Order of two Bloch levels at k = (1/2, 0, 1/2) in a body-centred tetragonal lattice with space group I4₁/amd

A particle in the infinite continuum has H = −∇² + V, with

V = −0.3 C₁ − 0.2 C₂
C₁ = cos x cos z − sin y sin z
C₂ = cos 4z

The coordinates are the phases bᵢ·r of the conventional cell's reciprocal basis, so ∇² = ∂x² + ∂y² + 0.25∂z², with energies in units of ħ²b₁²/2m. Reciprocal vectors G = (h, j, l) have integer entries with h + j + l even, and |G|² = h² + j² + 0.25l².

At Bloch vector k = (1/2, 0, 1/2), sector A is odd under (x, y, z) → (−x, −y, −z) and (−x, y + π, −z). Sector B is even under (−x, y + π, −z) and (x, −y + π, z). Bound their lowest levels, E_A and E_B, and Δ = E_B − E_A.

Bounds are rounded outwards (lower ones down, upper ones up), and each term in a sum's upper bound is rounded up. Percentages, and bounds on Δ for this V, come from the printed numbers.

Term by term V ≥ −(0.3×2 + 0.2×1) = −0.8, and subdividing the cell proves V ≥ v = −0.513.

Sector A has symmetrized waves of kinetic energy 0.3125, 0.8125, 1.3125, …, of which eight are needed.

function | kinetic energy t | mean square
f₁ = sin(x/2 + z/2) | 0.3125 | 1/2
f₂ = sin(x/2 − 3z/2) | 0.8125 | 1/2
f₃ = cos(x/2 − z/2) sin y | 1.3125 | 1/4
f₄ = cos(x/2 + 3z/2) sin y | 1.8125 | 1/4
f₅ = sin(3x/2 − z/2) | 2.3125 | 1/2
f₆ = sin(3x/2 + 3z/2) | 2.8125 | 1/2
f₇ = sin(x/2 − 7z/2) | 3.3125 | 1/2
f₈ = sin(x/2 + 9z/2) | 5.3125 | 1/2

C₁f₁ = −(1/4) f₁ − (1/4) f₂ − (1/2) f₃ + (1/2) f₄ + (1/4) f₅ + (1/4) f₆
C₂f₁ = (1/2) f₇ + (1/2) f₈
Vf₁ = 0.075 f₁ + 0.075 f₂ + 0.15 f₃ − 0.15 f₄ − 0.075 f₅ − 0.075 f₆ − 0.1 f₇ − 0.1 f₈

So f₁ has energy θ = 0.3125 + 0.075 = 0.3875, and squared couplings (after normalization) w₂ = 0.075² = 0.005625, w₃ = 0.15²/2 = 0.01125, w₄ = 0.15²/2 = 0.01125, w₅ = 0.075² = 0.005625, w₆ = 0.075² = 0.005625, w₇ = 0.1² = 0.01 and w₈ = 0.1² = 0.01. W = V − v is nonnegative with mean 0.588 in f₁, so Cauchy–Schwarz gives W ≥ |Wf₁⟩⟨Wf₁|/⟨f₁, Wf₁⟩ (Aronszajn). This rank-one term lifts the lowest level of −∇² + v from −0.2005 to at least E, for any E between that and the next level, 0.2995, at which Σ w/(t + v − E) ≤ 0.588²/(E + 0.2005) − 0.588. At E = 0.25 the left side is 0.005625/0.0495 + 0.01125/0.5495 + 0.01125/1.0495 + 0.005625/1.5495 + 0.005625/2.0495 + 0.01/2.5495 + 0.01/4.5495 ≤ 0.114 + 0.021 + 0.011 + 0.004 + 0.003 + 0.004 + 0.003 = 0.160 and the right is at least 0.179, so E_A ≥ 0.25. V averages 0 in f₂, so f₁ + u f₂ has energy (0.3875 + 0.15 u + 0.8125 u²)/(1 + u²), and u = −0.17 gives E_A ≤ 0.38.

Sector B starts at t = 0.3125, 0.8125, 1.3125, …, of which eight are needed.

function | t | mean square
g₁ = cos(x/2 + z/2) | 0.3125 | 1/2
g₂ = cos(x/2 − 3z/2) | 0.8125 | 1/2
g₃ = sin(x/2 − z/2) sin y | 1.3125 | 1/4
g₄ = sin(x/2 + 3z/2) sin y | 1.8125 | 1/4
g₅ = cos(3x/2 − z/2) | 2.3125 | 1/2
g₆ = cos(3x/2 + 3z/2) | 2.8125 | 1/2
g₇ = cos(x/2 − 7z/2) | 3.3125 | 1/2
g₈ = cos(x/2 + 9z/2) | 5.3125 | 1/2

C₁g₁ = (1/4) g₁ + (1/4) g₂ + (1/2) g₃ − (1/2) g₄ + (1/4) g₅ + (1/4) g₆
C₂g₁ = (1/2) g₇ + (1/2) g₈
Vg₁ = −0.075 g₁ − 0.075 g₂ − 0.15 g₃ + 0.15 g₄ − 0.075 g₅ − 0.075 g₆ − 0.1 g₇ − 0.1 g₈

Here θ = 0.3125 − 0.075 = 0.2375, and w₂ = 0.075² = 0.005625, w₃ = 0.15²/2 = 0.01125, w₄ = 0.15²/2 = 0.01125, w₅ = 0.075² = 0.005625, w₆ = 0.075² = 0.005625, w₇ = 0.1² = 0.01 and w₈ = 0.1² = 0.01. Now W has mean 0.438, and E = 0.167 lies between −0.2005 and 0.2995. The sum is 0.005625/0.1325 + 0.01125/0.6325 + 0.01125/1.1325 + 0.005625/1.6325 + 0.005625/2.1325 + 0.01/2.6325 + 0.01/4.6325 ≤ 0.0425 + 0.0178 + 0.0100 + 0.0035 + 0.0027 + 0.0038 + 0.0022 = 0.0825, against 0.438²/0.3675 − 0.438 ≥ 0.084, so E_B ≥ 0.167. V averages 0 in g₂, so g₁ + u g₂ has energy (0.2375 − 0.15 u + 0.8125 u²)/(1 + u²), and u = 0.13 gives E_B ≤ 0.228.

So far −0.213 ≤ Δ ≤ −0.022, which already puts B lower. Now let P project on a sector's n functions of least kinetic energy, listed above or not. Ritz's upper bound ignores the rest. Schur's lower bound keeps the couplings to them, but lowers V to −0.513 among them. Aronszajn's lowers W = V + 0.513 ≥ 0 to WP(PWP)⁻¹PW, and also bounds the second level, which Temple's inequality needs.

sector | n | Ritz (upper) | Schur | Aronszajn | Temple | (upper − best lower)/splitting | time
A | 1 | 0.39 | 0.24 | 0.25 | −9.14 | 100% | 3 ms
A | 3 | 0.358 | 0.336 | 0.337 | 0.269 | 15% | 3 ms
A | 8 | 0.3471 | 0.3405 | 0.3407 | 0.3006 | 4.6% | 3 ms
A | 18 | 0.34172 | 0.34157 | 0.34157 | 0.33975 | 0.11% | 3 ms
A | 41 | 0.3415844 | 0.3415828 | 0.3415829 | 0.3415413 | 0.0011% | 5 ms
B | 1 | 0.238 | 0.158 | 0.168 | −0.333 | 50% | 4 ms
B | 3 | 0.221 | 0.195 | 0.197 | 0.133 | 17% | 4 ms
B | 8 | 0.2073 | 0.2011 | 0.2013 | 0.1701 | 4.3% | 4 ms
B | 18 | 0.201970 | 0.201888 | 0.201890 | 0.201011 | 0.057% | 5 ms
B | 41 | 0.2018961 | 0.2018948 | 0.2018948 | 0.2018653 | 0.00093% | 7 ms

Hence −0.1396896 ≤ Δ ≤ −0.1396868, and B is lower. Among all the levels at this k (uncertified), E_A is band 2 and E_B is band 1.

First-order perturbation theory gives Δ = −0.15. Second order gives 0.3875 − 0.005625/0.5 − 0.01125/1 − 0.01125/1.5 − 0.005625/2 − 0.005625/2.5 − 0.01/3 − 0.01/5 ≈ 0.347104 for A, which is provably too high, by about 4.0% of |Δ|. For B it gives 0.2375 − 0.005625/0.5 − 0.01125/1 − 0.01125/1.5 − 0.005625/2 − 0.005625/2.5 − 0.01/3 − 0.01/5 ≈ 0.197104, which is provably too low, by about 3.4% of |Δ|.

By Hellmann–Feynman, ⟨C⟩ is a level's slope in that term's amplitude. The means in the converged states are uncertified, and the last column is proved.

term | mean in f₁ | in state A | in g₁ | in state B | Δ without the term
C₁ | −1/4 | 0.04 | 1/4 | 0.44 | [−0.000001, 0.000001]
C₂ | 0 | 0.05 | 0 | 0.05 | [−0.140, −0.139]